Temple and Lehmann bounds for a hybrid string potential for charmonium in the p wave

In the continuum in three dimensions, H = −0.625∇² + V(r), in GeV and GeV⁻¹, for two quarks of mass 1.6, with V(r) = √(1.25 + 0.04r²) + 0.05/r. Bound the lowest level E with ℓ = 1, using N-term polynomials in r times r² e^(−0.6r) or in r² times r² e^(−0.07r²) as reduced radial functions. Errors are relative to the kinetic energy.

Bounds are rounded outwards (lower ones down, upper ones up), and Temple's parameter ρ is rounded down. Errors and the gap come from the printed numbers.

Temple's bound, E ≥ ⟨H⟩ − σ²/(ρ − ⟨H⟩) with σ² = ⟨H²⟩ − ⟨H⟩², follows from (H − E)(H − ρ) ≥ 0. It needs a ρ above ⟨H⟩ and no higher than the rest of this sector's spectrum. Interval arithmetic shows V + 1.25/r² ≥ 4.01093 + 0.00674266725/sinh²(0.074r) − 2.8576506 sech²(0.074r). That Pöschl–Teller potential, a constant plus 0.625[α²s(s − 1)/sinh²(αr) − α²b(b + 1) sech²(αr)] with α = 0.074, s = 1.99 and b = 28.4, adds 0.625[−α²(b − s − 2n)²] to that constant for n nodes. It therefore has its second level at 4.01093 + 0.625[−(0.074·24.41)²] ≈ 1.9716, so take ρ = 1.97. For reference, node counting gives 1.625419894 < E < 1.625419895, with a kinetic energy near 0.228. The tables give the N-term Ritz upper bound, that state's variance and Temple bound, and Lehmann's lower bound. Brackets give errors from the middle of the node count's interval.

For u = r² e^(−0.6r), Hu/u = 1.55/r − 0.225 + √(1.25 + 0.04r²). ⟨1/r⟩ = 0.3 and ⟨√(1.25 + 0.04r²)⟩ ≈ 1.4236556, so ⟨H⟩ ≈ 1.6636556. The square is 2.4025/r² − 0.6975/r + 1.300625 + 0.04r² + 3.1√(1.25 + 0.04r²)/r − 0.45√(1.25 + 0.04r²), so ⟨H²⟩ ≈ 0.288300 − 0.209250 + 1.300625 + 0.833333 + 1.236992 − 0.640645 ≈ 2.809355 and σ² ≈ 0.04161. Temple subtracts 0.04161/0.3063 ≈ 0.1358.
With u normalized and ru added, the matrices of 1, H and H² are S ≈ [[1, 4.16667], [4.16667, 20.8333]], H ≈ [[1.66366, 6.98178], [6.98178, 36.6263]] and G ≈ [[2.80935, 11.8047], [11.8047, 65.6829]]. From the unrounded entries, Ritz's equation is λ² − 3.77404λ + 3.51024 ≈ 0. Lehmann's bound, the best Temple bound in the span, is the root below ρ of det(G − ρH − λ(H − ρS)), here λ² − 4.82934λ + 5.08162 ≈ 0.
N | Ritz | its σ² | its Temple bound | Lehmann
1 | 1.6637 (17%) | 0.0416 | 1.527 (43%) | 1.527 (43%)
2 | 1.663 (16%) | 0.0471 | 1.509 (51%) | 1.549 (34%)
3 | 1.637 (5.1%) | 0.0115 | 1.602 (10%) | 1.614 (5.0%)
4 | 1.6275 (0.91%) | 0.00568 | 1.610 (6.8%) | 1.6193 (2.7%)
6 | 1.62629 (0.38%) | 0.00200 | 1.6204 (2.2%) | 1.6242 (0.54%)
8 | 1.625501 (0.036%) | 0.000518 | 1.6239 (0.67%) | 1.62493 (0.21%)
At N = 8 (1.9 s), the Ritz state's innermost 1% of probability carries 79% of σ², and its outermost 1% carries 5%.

For u = r² e^(−0.07r²), Hu/u = 0.05/r + 0.4375 − 0.01225r² + √(1.25 + 0.04r²). ⟨1/r⟩ = 2√14/(15√π) ≈ 0.281467216, ⟨r²⟩ = 125/7 ≈ 17.8571429 and ⟨√(1.25 + 0.04r²)⟩ ≈ 1.39304701, so ⟨H⟩ ≈ 1.62587037. The square is 0.0025/r² + 0.04375/r + 1.44140625 − 0.001225r + 0.02928125r² + 0.0001500625r⁴ + 0.1√(1.25 + 0.04r²)/r + 0.875√(1.25 + 0.04r²) − 0.0245r²√(1.25 + 0.04r²), so ⟨H²⟩ ≈ 0.0002333333 + 0.0123141907 + 1.4414062500 − 0.0049256763 + 0.5228794643 + 0.0669921875 + 0.0377755045 + 1.2189161342 − 0.6519340734 ≈ 2.64365731 and σ² ≈ 0.00020285. Temple subtracts 0.00020285/0.34413 ≈ 0.0005895.
Adding r²u gives S ≈ [[1, 17.8571], [17.8571, 446.429]], H ≈ [[1.62587, 29.1544], [29.1544, 774.577]] and G ≈ [[2.64366, 47.6439], [47.6439, 1355.72]]. From the unrounded entries, Ritz's equation is λ² − 3.6000088λ + 3.2095785 ≈ 0. Lehmann's is λ² − 3.6757116λ + 3.3325299 ≈ 0.
N | Ritz | its σ² | its Temple bound | Lehmann
1 | 1.625871 (0.20%) | 0.000203 | 1.62528 (0.061%) | 1.62528 (0.061%)
2 | 1.6255414 (0.053%) | 0.00008667 | 1.62528 (0.061%) | 1.62529 (0.057%)
3 | 1.6254218 (0.00084%) | 4.91×10⁻⁶ | 1.625407 (0.0057%) | 1.625407 (0.0057%)
4 | 1.6254215 (0.00070%) | 4.62×10⁻⁶ | 1.625408 (0.0052%) | 1.625408 (0.0052%)
6 | 1.625420991 (0.00048%) | 3.789×10⁻⁶ | 1.6254099 (0.0044%) | 1.6254100 (0.0043%)
8 | 1.62542048 (0.00026%) | 2.64×10⁻⁶ | 1.6254128 (0.0031%) | 1.6254128 (0.0031%)
At N = 8 (1.7 s), the Ritz state's innermost 1% of probability carries 74% of σ², and its outermost 1% carries 5%. The node count's ρ = 1.973 would take Lehmann's bound to 1.6254130 (0.0030%).

With ρ = 1.97, the tables give at best 1.6254128 ≤ E ≤ 1.62542048, a gap of 0.0034%.